Consistent marginals for the spin-1 XXZ chain with biquadratic exchange

Each site n ∈ ℤ has a spin Sₙ of length 1 (ħ = 1), and

H = Σₙ [SˣₙSˣₙ₊₁ + SʸₙSʸₙ₊₁ + 0.5 SᶻₙSᶻₙ₊₁ − 0.5 (Sₙ·Sₙ₊₁)²].

Bound the ground-state energy per site, e, by requiring a cluster's density matrix to look translation invariant.

Gaps and percentages come from the printed, rounded numbers, unless stated otherwise.

On S₁S₂S₃, sharing each term equally among its copies gives

K = (1/2) (Sˣ₁Sˣ₂ + Sʸ₁Sʸ₂ + Sˣ₂Sˣ₃ + Sʸ₂Sʸ₃) + (1/4) (Sᶻ₁Sᶻ₂ + Sᶻ₂Sᶻ₃) − (1/4) [(S₁·S₂)² + (S₂·S₃)²],

whose translates add up to H. The sectors of K begin at −2.75433 for total Sᶻ = 0 (7 states), −2.634 for ±1 (6), −1.093 for ±2 (3) and 0 for ±3 (1). The lowest is a root of 8λ³ + 22λ² − 3λ − 8. So e ≥ −2.7544 (bounds are verified and rounded outwards). Averaged over translations, the true state has the same reduced density matrix (marginal) on S₁S₂ and S₂S₃, and minimizing ⟨K⟩ under that condition raises the bound to −2.6862. To see what matters, each row below requires one more operator to have the same mean on all its copies in the cluster. Each was picked for its gain and simplicity, from up to 13 tried at that step.

operator | copies' means in the previous optimal density matrix | e ≥ | part of the full gain so far
(Sᶻₙ)² | 0.33, 0.55, 0.33 | −2.6862 | 100%

The multipliers of these conditions add terms that cancel between translates. Rounded, they give the certificate

K′ = 0.5 (Sˣ₁Sˣ₂ + Sʸ₁Sʸ₂) + 0.5 (Sˣ₂Sˣ₃ + Sʸ₂Sʸ₃) + 0.25 Sᶻ₁Sᶻ₂ + 0.25 Sᶻ₂Sᶻ₃ − 0.25 (S₁·S₂)² − 0.25 (S₂·S₃)² − 0.16 (Sᶻ₁)² + 0.32 (Sᶻ₂)² − 0.16 (Sᶻ₃)².

On |1, 0, −1⟩, |1, −1, 0⟩, |0, 1, −1⟩, |0, 0, 0⟩, |0, −1, 1⟩, |−1, 1, 0⟩, |−1, 0, 1⟩ the matrix is [[−0.82, 0.5, 0.5, 0, 0, 0, 0], [0.5, −0.84, 0, 0.75, 0, −0.25, 0], [0.5, 0, −0.84, 0.75, −0.25, 0, 0], [0, 0.75, 0.75, −1, 0.75, 0.75, 0], [0, 0, −0.25, 0.75, −0.84, 0, 0.5], [0, −0.25, 0, 0.75, 0, −0.84, 0.5], [0, 0, 0, 0, 0.5, 0.5, −0.82]]. The sectors of K′ begin at −2.68935 for total Sᶻ = 0, −2.683 for ±1, −1.251 for ±2 and 0 for ±3. So e ≥ −2.6894. The last row's −2.6862 uses the multipliers before rounding, in a separate certificate.

On S₁…S₅, equal shares give −2.667, and equal marginals on S₁…S₄ and S₂…S₅ give −2.566.

operator | copies' means in the previous optimal density matrix | e ≥ | part of the full gain so far | lost if only this row is dropped (from unrounded values)
SˣₙSˣₙ₊₁ + SʸₙSʸₙ₊₁ | −1.26, −0.96, −0.96, −1.26 | −2.584 | 82% | 17%
(Sᶻₙ)² | 0.30, 0.52, 0.51, 0.52, 0.30 | −2.571 | 95% | 13%
SᶻₙSᶻₙ₊₁ | −0.330, −0.304, −0.304, −0.330 | −2.568 | 98% | 2%

Rounded, the multipliers of these conditions give

K″ = 0.08 (Sˣ₁Sˣ₂ + Sʸ₁Sʸ₂) + 0.42 (Sˣ₂Sˣ₃ + Sʸ₂Sʸ₃) + 0.42 (Sˣ₃Sˣ₄ + Sʸ₃Sʸ₄) + 0.08 (Sˣ₄Sˣ₅ + Sʸ₄Sʸ₅) + 0.04 Sᶻ₁Sᶻ₂ + 0.21 Sᶻ₂Sᶻ₃ + 0.21 Sᶻ₃Sᶻ₄ + 0.04 Sᶻ₄Sᶻ₅ − 0.12 (S₁·S₂)² − 0.13 (S₂·S₃)² − 0.13 (S₃·S₄)² − 0.12 (S₄·S₅)² − 0.08 (Sᶻ₁)² + 0.08 (Sᶻ₂)² + 0.08 (Sᶻ₄)² − 0.08 (Sᶻ₅)².

The lowest sectors of K″ begin at −2.566 for total Sᶻ = 0, −2.570 for ±1 and −2.313 for ±2. So e ≥ −2.570. The last row's −2.568 uses the multipliers before rounding, and the full −2.566 uses all the conditions, in separate certificates.

Matrix-product states of bond dimension χ give e ≤ −2.353 (χ = 2), −2.472 (χ = 4), −2.487 (χ = 8), −2.490 (χ = 16) and −2.491 (χ = 32). The best product state found has −2.000, so the correlation energy is about 0.491. The table's three lower bounds impose no condition, equal means for the terms of H, and equal marginals. The gap from the third to −2.491 is given relative to the correlation energy.

cluster | states | no condition | terms of H | marginals | gap | time
S₁S₂ | 9 | −3.680 | −3.680 | −3.680 | 242% | 0.3 s
S₁S₂S₃ | 27 | −2.7544 | −2.7544 | −2.6862 | 40% | 0.03 s
S₁…S₄ | 81 | −2.838 | −2.685 | −2.684 | 39% | 0.05 s
S₁…S₅ | 243 | −2.667 | −2.578 | −2.566 | 15% | 0.2 s

Hence −2.566 ≤ e ≤ −2.491. The lower bound comes from the marginals on S₁…S₅, by a separate certificate that is not printed. On S₁…S₅, operators outside H close 14% of the gap left at −2.578.

uncertified mean | optimum on 3 spins | on 5 | trial state
SˣₙSˣₙ₊₁ + SʸₙSʸₙ₊₁ | −1.079 | −1.049 | −1.035
SᶻₙSᶻₙ₊₁ | −0.357 | −0.314 | −0.274
(Sₙ·Sₙ₊₁)² | 2.857 | 2.719 | 2.639
(Sᶻₙ)² | 0.565 | 0.550 | 0.526

The optimum has entropy 1.52 bits on S₁S₂S₃ but 1.85 on S₁S₂, a drop that no translation-invariant state can have. On S₁…S₅ the drop is 0.46 bits.

With coefficient g on O = (Sₙ·Sₙ₊₁)², equal marginals within S₁…S₅ and freshly optimized trial states with χ ≤ 16 give:

g | e ≥ | e ≤ | product state | gap | ⟨O⟩ at the optimum | in the trial state
−0.25 | −1.898 | −1.842 | −1.500 | 16% | 2.611 | 2.542
−0.5 | −2.566 | −2.490 | −2.000 | 16% | 2.719 | 2.638
−0.75 | −3.254 | −3.157 | −2.500 | 15% | 2.774 | 2.694
−1 | −3.952 | −3.835 | −3.000 | 14% | 2.806 | 2.724
−1.5 | −5.364 | −5.206 | −4.000 | 13% | 2.839 | 2.755